Proving the ground-state spin of a seven-site cluster with 12 bonds as a site energy varies

The seven sites have one orbital each, and the 12 bonds are 1–2–…–7, 1–3, 1–7, 2–7, 3–7, 4–6 and 5–7. The Hamiltonian is H = −t Σ hᵢⱼ + U Σ nᵢ↑nᵢ↓, where hᵢⱼ = Σσ (c†ᵢσ cⱼσ + h.c.) hops along a bond. Here t = 1 and U = 4, so energies are in units of t.

Let H(λ) be this Hamiltonian with the energy of site 7 lowered by λ. E(S) is the finite model's lowest energy with nine electrons and total spin S. Which spin is lowest at each point of 0 ≤ λ ≤ 1.5?

Lower bounds are rounded down, intervals where the spin is proved are rounded inwards, and those that contain a crossing outwards. Percentages come from the printed intervals.

Values on a grid prove nothing in between, but each E is a minimum of functions linear in λ, and so is concave. It therefore lies above the chord through any two lower bounds, between their points, and below the straight line ⟨H(λ)⟩ of any one trial state, whose slope is that state's occupation of the shifted sites, with a minus sign. The lower bounds below come from verified Cholesky factorizations (the numbers of multiplets are 490 for S = 1/2 and 224 for S = 3/2; 0.3 s in all), and the lines from the lowest state at each point, rounded upwards.

λ | E(1/2) ≥ | line above E(1/2) | E(3/2) ≥ | line above E(3/2) | other spins ≥
0 | 1.5958 | 1.5959 − 1.2664λ | 1.6204 | 1.6205 − 1.3078λ | 2.6972
0.5 | 0.9441 | 1.6147 − 1.3409λ | 0.9464 | 1.6406 − 1.3882λ | 2.0573
0.55 | 0.8769 | 1.6187 − 1.3485λ | 0.8768 | 1.6449 − 1.3963λ | 1.9920
0.8 | 0.5349 | 1.6448 − 1.3873λ | 0.5227 | 1.6724 − 1.437λ | 1.6619
1.5 | −0.4749 | 1.772 − 1.4978λ | −0.5227 | 1.8007 − 1.5488λ | 0.7016

The lines above E(3/2) from λ = 0.8 and 1.5 meet at λ ≈ 1.1476, at a height of 0.0233. The nearest rival chord, under E(1/2), is at 0.0335 there and clears both ends too, so S = 3/2 on that whole interval. Between λ = 0.8 and 0.55, the chord under E(1/2) minus the line 1.6724 − 1.437λ above E(3/2) goes from 0.0121 to −0.00515, which gives S = 3/2 from 0.8 down to 0.625. The points were chosen one at a time, each near the middle of a long stretch that was still open. Using every interval's chords and the lines from its two ends, they decide this much:

point added | proved | share of the range left open
0 and 1.5 | S = 1/2 on (0, 0.15); S = 3/2 on (1.22, 1.5) | 71%
0.5 | S = 1/2 on (0, 0.51); S = 3/2 on (1.14, 1.5) | 42%
0.8 | S = 1/2 on (0, 0.53); S = 3/2 on (0.6, 1.5) | 4.7%
0.55 | S = 1/2 on (0, 0.5448); S = 3/2 on (0.5513, 1.5) | 0.43%

The doublet and the quartet cross somewhere in 0.5448 ≤ λ ≤ 0.5513. At λ = 0.55 their lines' slopes are −1.3485 and −1.3963, so raising λ favours the quartet.